Bose–Hubbard model on the dimerized chain at fixed chemical potential: moment bootstrap

Each site of the infinite dimerized chain (odd and even bonds alternate) holds any number of bosons, n = b†b. A site has 1 odd bond and 1 even bond.
H = −Σ_odd (b_i†b_j + h.c.) − ½ Σ_even (b_i†b_j + h.c.) + (3/2) Σ n_i(n_i − 1) − Σ n_i.
Bound e, the lowest energy per site over all particle numbers.

Bounds and proved ranges are rounded outwards (lower ends down, upper ends up). Gaps come from the rounded bounds.

For a first lower bound, dropping (b_i − b_j)†(b_i − b_j) ≥ 0 from every bond leaves (3/2)n(n − 1) − (5/2)n on each site. For n = 0, 1, 2, … this convex function starts 0, −5/2, −2, 3/2, so e ≥ −5/2.

Trial states give the upper bounds −1.5936 from a mean-field product with ⟨n⟩ = 1.14 and |⟨b⟩| = 0.95; −1.7008 from a product of clusters of 4 sites; −1.7033, −1.7307, −1.7329 and −1.7330 from matrix-product states of bond dimension 2, 4, 8 and 12.

The bootstrap works with the moments of a large periodic lattice's ground state, which stays a ground state when averaged over the space group, complex conjugation and the global phase. Let 1 be a neighbour of site 0 across an odd bond and 2 be a neighbour across an even bond, and average over the choices. Then
e = −⟨n⟩ + (3/2)⟨b†²b²⟩ − ⟨b₀†b₁⟩ − ½⟨b₀†b₂⟩.
Minimizing this under constraints that the ground state obeys gives a lower bound. For any operators O, the matrix ⟨O†O′⟩ is positive (positivity), and ⟨[H, O]⟩ = 0 (stationarity). As no O can lower the energy, the matrix G(O, O′) = ½⟨O†[H, O′] + O′†[H, O]⟩ is positive too (stability). For example,
G(b, b) = ⟨n⟩ − 3⟨b†²b²⟩ + ⟨b₀†b₁⟩ + ½⟨b₀†b₂⟩
G(b†, b†) = −1 + 5⟨n⟩ + 3⟨b†²b²⟩ − ⟨b₀†b₁⟩ − ½⟨b₀†b₂⟩
G(n, n) = ⟨b₀†b₁⟩ + ½⟨b₀†b₂⟩
G(b², b²) = −⟨b†²b²⟩ − 6⟨b†³b³⟩ + 2⟨b₀†²b₀b₁⟩ + ⟨b₀†²b₀b₂⟩
G(b†b², b†b²) = −2⟨b†²b²⟩ − 8⟨b†³b³⟩ − 3⟨b†⁴b⁴⟩ + 2⟨b₀†²b₀b₁⟩ + ⟨b₀†²b₀b₂⟩ + ⟨b₀†³b₀²b₁⟩ + ½⟨b₀†³b₀²b₂⟩
G(b†², b†²) = 2 + 40⟨n⟩ + 37⟨b†²b²⟩ + 6⟨b†³b³⟩ − 4⟨b₀†b₁⟩ − 2⟨b₀†b₂⟩ − 2⟨b₀†²b₀b₁⟩ − ⟨b₀†²b₀b₂⟩
G(b, b†b²) = −2⟨b†²b²⟩ − 3⟨b†³b³⟩ + ⟨b₀†²b₀b₁⟩ + ½⟨b₀†²b₀b₂⟩

The first rung is positivity for the operators 1, b₀², b₀³, and b, b† and n on site 0 and its 2 neighbours. Later rungs add stationarity and stability, which grow with the moments in use, and these groups of operators with their adjoints (not counting any that the first rung has):
hops (16 operators): b_i†b_j, n_j on bonds with an end within two steps
far (24 operators): b within seven steps
two-step (6 operators): b_i†b_k for two-step paths that contain site 0
cubics (70 operators): b_i, n_i b_i, n_i b_j, b_i†b_j² on the hops' bonds
pairs (25 operators): b_i², b_i b_j there
quartics (37 operators): b_i†²b_i², b_i†²b_i b_j, n_i n_j there
integers: ⟨O†(n₀ − m)(n₀ − m − 1)O′⟩ is positive, for m = 0…3 and O of degree 2 or less
Each dual certificate is checked in interval arithmetic. Its residual is controlled by a priori bounds ⟨b†ᵏbᵏ⟩ ≤ 1.9, 1.6, 1.2, 1.1, … for k = 1, 2, …, which follow from G(bᵏ, bᵏ) ≥ 0.

Each row keeps the earlier constraints. Where there was a choice, the first column shows the gap that each candidate would leave, and the best was taken. Gaps to −1.7330 are relative to the size of the best trial state's hopping energy, which is 1.42.
gap if added | added | moments | largest matrix | e ≥ | gap | seconds (other candidates excluded)
– | first rung | 9 | 4 | −2.6667 | 66% | 0.02
– | stationarity and stability | 15 | 4 | −2.6667 | 66% | 0.02
hops 10%, far 66%, two-step 46%, cubics 15%, pairs 66%, quartics 49%, integers 54% | hops | 136 | 20 | −1.8758 | 10% | 0.07
far 10%, two-step 9.3%, cubics 5.4%, pairs 7.0%, quartics 4.4%, integers 10% | quartics | 372 | 57 | −1.7961 | 4.4% | 0.3
far 4.4%, two-step 3.5%, cubics 3.3%, pairs 4.3%, integers 4.1% | cubics | 1263 | 57 | −1.7797 | 3.3% | 3
far 3.2%, two-step 2.8%, pairs 3.3%, integers 3.0% | two-step | 1360 | 63 | −1.7726 | 2.8% | 5
far 2.7%, pairs 2.8%, integers 2.6% | integers | 1485 | 63 | −1.7701 | 2.6% | 6
far 2.5%, pairs 2.6% | far | 1689 | 63 | −1.7692 | 2.5% | 7
– | pairs | 1823 | 63 | −1.7687 | 2.5% | 10
The last rung has 200 stationarity equations. Its gap is 5.7% without stability, 4.0% without hops, 3.7% without quartics, 3.1% without cubics, 2.9% without two-step, 2.7% without integers, 2.6% without stationarity, 2.6% without far and still 2.5% without pairs.

Some optimal moments of the first and last rungs follow. They are uncertified, and quantities at an optimum use their unrounded values. Extremizing a moment on the last rung, with the energy held below the best trial state's, proves a range for it. A dash marks a first-rung moment that isn't in e, or a range that wasn't calculated.
moment | first rung | last rung | proved range
⟨n⟩ | 1.33 | 1.16 | 1.03 to 1.29
⟨b†²b²⟩ | 0.44 | 0.56 | 0.35 to 0.77
⟨b₀†b₁⟩ | 1.33 | 1.00 | 0.86 to 1.12
⟨b₀†b₂⟩ | 1.333 | 0.890 | –
⟨n₀n₁⟩ | – | 1.167 | –
⟨b†³b³⟩ | – | 0.078 | –
At the last optimum, G(b, b†b²)² ≤ G(b, b) G(b†b², b†b²) reads 0.252² ≤ 0.935 × 0.676. The density is strictly between 1 and 2, which excludes a Mott insulator of integer filling. Maximizing e under the same constraints, with no trial state, gives e ≤ −1.2035. In all, −1.7687 ≤ e ≤ −1.7330. Fitted to the last rung's moments, the operator A ≈ b₀ + 0.9n₀b₀ − Σ_odd b_j − 0.37 Σ_even b_j + 0.11n₀ Σ_odd b_j + 0.0033n₀ Σ_even b_j − 0.4 Σ_odd n_j b_j − 0.16 Σ_even n_j b_j has ⟨A†A⟩ = 0.0088 before rounding, against 1.2 for its first term alone, so its square is a nearly tight constraint.

With stationarity, stability, hops, quartics and cubics added, at other chemical potentials:
coefficient of Σ n | e ≥ | trial state's e | ⟨n⟩
1/2 | −0.401 | −0.376 | 0.50 to 0.77
−1/4 | −1.000 | −0.958 | 0.78 to 1.07
−7/4 | −2.752 | −2.697 | 1.27 to 1.58
−5/2 | −3.919 | −3.861 | 1.53 to 1.84